Effective mass along ∇x from the ground state's density, in a body-centred cubic lattice with space group Im3̄

In the infinite continuum, H = −∇² + (∇²√ρ)/√ρ has ground state √ρ, where

ρ = 1 − 0.15 C₁
C₁ = cos(3x + z) + cos(3x − z) + cyclic

For small k along ∇x the lowest band is φ|k|². Bound φ = m/m*, which is also a mean-field condensate's superfluid fraction at this density. “+ cyclic” adds the two images, under x → y → z → x, of all the terms before it in its sum.

Bounds are rounded outwards (lower ones down, upper ones up). Percentages come from the printed numbers.

For periodic u, the state √ρ exp(iκ(x + u)) has energy κ²J, where J = ⟨ρ|∇(x + u)|²⟩ is a mean over the cell. The best u is exact to order κ², so φ = min J. Subdivision and a term-by-term estimate prove 0.1 ≤ ρ ≤ 1.77, so φ ≥ 0.1. By Cauchy–Schwarz, any conserved current also gives a lower bound. A uniform one gives φ ≥ 1/⟨1/ρ⟩ ≥ 0.91, and straight streamlines (Leggett) the mean of each line's harmonic mean, φ ≥ 0.94. At fixed x, ρ averages to 1, so no u(x) improves on φ ≤ 1.

Any u has a residual r = ∇·ρ∇(x + u), and correcting it would lower J by exactly ⟨r (−∇·ρ∇)⁻¹ r⟩. Replacing ρ there by its extremes puts the minimum between J − R/0.1 and J − R/1.77, where R = ⟨r (−∇²)⁻¹ r⟩. These twelve waves are needed, with −∇²f = tf:

wave | t | mean square
f₁ = sin 3x cos z | 10 | 1/4
f₂ = sin x cos 3y | 10 | 1/4
f₃ = sin 2x | 4 | 1/2
f₄ = sin 3x cos y cos 2z | 14 | 1/8
f₅ = sin 2x cos 3y cos z | 14 | 1/8
f₆ = sin x cos 2y cos 3z | 14 | 1/8
f₇ = sin 4x cos 3y cos z | 26 | 1/8
f₈ = sin 3x cos y cos 4z | 26 | 1/8
f₉ = sin x cos 4y cos 3z | 26 | 1/8
f₁₀ = sin 6x | 36 | 1/2
f₁₁ = sin 6x cos 2z | 40 | 1/4
f₁₂ = sin 2x cos 6y | 40 | 1/4

∇x·∇C₁ = −6 f₁ − 2 f₂. So u = 0 has r = 0.9 f₁ + 0.3 f₂ and R = 0.9²×(1/4)/10 + 0.3²×(1/4)/10 ≈ 0.02250, giving 0.775 ≤ φ ≤ 0.988, which gains nothing from below. Next vary u in f₁ and f₂.

−∇·(C₁∇f₁) = 7 f₄ + 7 f₅ + 13 f₇ + 13 f₈ + 9 f₁₀ + 10 f₁₁
−∇·(C₁∇f₂) = f₃ − 7 f₅ + 7 f₆ + 13 f₇ + 13 f₉ + 10 f₁₂

With coefficients c₁ and c₂, J = 1 − 0.45 c₁ − 0.15 c₂ + 2.5 c₁² + 2.5 c₂². Near its minimum, u = 0.09 f₁ + 0.03 f₂ has J ≈ 0.97750 and
r = 0.0045 f₃ + 0.0945 f₄ + 0.063 f₅ + 0.0315 f₆ + 0.234 f₇ + 0.1755 f₈ + 0.0585 f₉ + 0.1215 f₁₀ + 0.135 f₁₁ + 0.045 f₁₂.
Then R ≈ 0.000886 (its largest parts being 30% from f₇, 23% from f₁₀ and 17% from f₈), so 0.9686 ≤ φ ≤ 0.9770. The best u has the symmetry of ∇x·∇ρ, and all such waves up to a cutoff give:

symmetrized waves in u | J ≤ | φ ≥ | φ ≤ | width/(1 − φ) | time
12 with t ≤ 10 | 0.9775 | 0.9686 | 0.9770 | 36% | 0.9 ms
29 with t ≤ 20 | 0.9774 | 0.9696 | 0.9770 | 31% | 5 ms
64 with t ≤ 36 | 0.9767 | 0.9748 | 0.9766 | 7.6% | 2 ms
143 with t ≤ 62 | 0.97650 | 0.97634 | 0.97649 | 0.64% | 7 ms
332 with t ≤ 110 | 0.976472 | 0.976456 | 0.976471 | 0.064% | 15 ms
471 with t ≤ 142 | 0.9764700 | 0.9764634 | 0.9764697 | 0.027% | 24 ms

So 1.0240973 ≤ m*/m ≤ 1.0241040. Second order in ρ − 1 gives 1 − 0.02250, which is provably too high, by about 4.4% of 1 − φ.

Changing the modulation gives:

ρ | second order | certified φ
1 − 0.075 C₁ | 0.9944 | [0.9943, 0.9944]